The quadrupole moment Θ_xx of H₂CPH from density matrices under an energy cap

H₂CPH has a symmetric H₂C–P unit in the yz plane, with z pointing from C to P, and H′ turned about z by τ from the +y side. It has C–H = 1.10 Å, C–P = 1.67 Å, P–H′ = 1.44 Å, ∠HCP = 122°, ∠CPH′ = 97° and τ = 0°. Ĥ is the Coulomb Hamiltonian of 8 electrons (16 more are frozen) in 8 orbitals: 8a′² 9a′² 10a′² 2a″² of Hartree–Fock (RHF) in cc-pVDZ, and the lowest 4 of the 5 virtual combinations closest to the STO-3G space. Its rounded integrals define a finite-basis problem, not the continuum one. Energies are in mEh, with totals counted from E(RHF) = −380.309 Eh. The Fock levels are 8a′ −607 (49% on C), 9a′ −519 (34% on C), 10a′ −393 (75% on P), 2a″ −359, 3a″ 185, 11a′ 402 (52% on P), 12a′ 544 (39% on C) and 13a′ 641 (46% on C). Percentages are uncertified weights of orbitals on sets of like atoms and, below, of vectors in excitations i → a of the RHF determinant (only the largest are listed).

ψ is the lowest of 924 ¹A′ states (in Cs), and A is the quadrupole moment Θ_xx, ½Σq(3x² − r²) over all charges q, about the centre of nuclear charge (in ea₀²). Operators are projected on these states. Enclose ⟨A⟩ in ψ by semidefinite programs over the 616 elements of the one- and two-electron density matrices, given the electron number N, the spin S and an upper bound U on the energy. Bounds are rounded outwards. Widths are taken from the printed bounds; other table entries, intermediate steps and diagnostics use unrounded values.

The one-electron matrix of A has the rounded eigenvalues −1.73, 0.88, 1.11, 1.59, 2.41, 4.22, 5.1, 6.14, and the nuclei and frozen electrons add −19.11. Filling the unrounded ones from either end with 4 pairs gives A₋ = −15.5 ≤ A ≤ A₊ = 16.7. Shell by shell, RHF gives −19.111 (nuclei and frozen electrons) + 2×3.981 (8a′) + 2×3.174 (9a′) + 2×2.825 (10a′) − 2×1.213 (2a″) ≈ −1.58. Every state has ⟨O†O⟩ ≥ 0 for O ~ aa (D), a†a† (Q) and a†a (G), and ⟨O†O + OO†⟩ ≥ 0 for aaa (T1). For O ~ a†a that keep its spin and spatial symmetry, the eigenstate ψ also obeys 16 Brillouin equations ⟨[Ĥ, O]⟩ = 0 (B) and, being the lowest, stability, ⟨[O†, [Ĥ, O]]⟩ ≥ 0 (St). So ⟨A⟩ lies between the extremes of A over all density matrices that pass these tests and have ⟨Ĥ⟩ ≤ U; no gap is needed. With U = −56.18, from full CI, verified dual solutions give these intervals, whose widths are in units of 0.119, the distance from RHF's −1.577 to the uncertified true −1.458:
conditions | largest block | seconds | energy ≥ | ⟨A⟩ | width
D and occupations ≤ 2 | 24 | 1.0 | −1782 | [−14.4, 16.6] | 260
DQ | 24 | 1.0 | −342 | [−5.1, 3.5] | 72
DQG | 40 | 2.9 | −64.2 | [−2.1, −0.7] | 12
DQG + B | 40 | 2.9 | −64.2 | [−1.65, −1.21] | 3.7
DQG + T1 | 94 | 11 | −58.5 | [−1.82, −1.10] | 6.1
DQG + T1 + B | 94 | 11 | −58.5 | [−1.56, −1.34] | 1.8

B removes 69% of the DQG width. It cannot raise the energy bound, since the relaxed set is closed under orbital rotations. T1 takes the distance from that bound to U from 8.02 to 2.32, for which a square-root law predicts a width of 1.4×√(2.32/8.02) ≈ 0.75; it is 0.72. Keeping occupations between 0 and 2, DQG + B gives [−1.76, −1.11] without D, [−1.77, −1.12] without Q and [−4.6, 3.3] without G.

On states of this N and S, with the squares O†O sorted by O's spin, the DQG certificates read, with rounded multipliers, A + 2.1 ⪰ 0.0406(U − Ĥ) + squares, whose mean in ψ includes 52% from singlet G, 24% from triplet G and 11% from singlet D; and −0.7 − A ⪰ 0.0425(U − Ĥ) + squares, whose mean in ψ includes 54% from singlet G, 25% from triplet G and 8.5% from singlet Q. DQG's extreme one-electron density matrices (uncertified) differ most in:
element | of A | at the minimum | in ψ | at the maximum
2a″–3a″ | 1.04 | −0.084 | 0.009 | 0.104
8a′–11a′ | 1.33 | −0.073 | 0.002 | 0.074
10a′–11a′ | 0.67 | −0.040 | 0.009 | 0.053
9a′–13a′ | 0.54 | −0.041 | −0.002 | 0.040
The minimum has |⟨[Ĥ, O]⟩| = 130 for the rotation of 8a′ into 11a′, and a violated doublet T1 condition, led by a(10a′) a(10a′) a(11a′). The maximum has |⟨[Ĥ, O]⟩| = 120 for the rotation of 8a′ into 11a′, and a violated doublet T1 condition, led by a(10a′) a(10a′) a(11a′).

Looser caps give these intervals, beside the extremes over genuine states under the same cap:
cap U | all ¹A′ states (uncertified) | DQG | DQG + B | DQG + B + St
none | – | [−15.5, 16.7] | [−12.8, 14.2] | [−10.1, 11.4]
0 (RHF) | [−3.1, 0.3] | [−3.3, 0.5] | [−2.3, −0.5] | [−2.3, −0.5]
−54.3 (CISD) | [−1.78, −1.14] | [−2.2, −0.7] | [−1.67, −1.17] | [−1.67, −1.17]
−56.18 (full CI) | [−1.474, −1.441] | [−2.1, −0.7] | [−1.65, −1.21] | [−1.65, −1.21]

Under the RHF and CISD caps, DQG + B gives a narrower interval than perfect knowledge of which density matrices belong to states would. With no cap, B and St leave 67% of DQG's interval, and B alone 84%. The RHF value, −1.577, is first excluded by DQG + T1 + B, and that proves that correlation in this space raises ⟨A⟩ by 0.01 to 0.24 ea₀². ⟨A⟩ is negative, as DQG is the first to prove.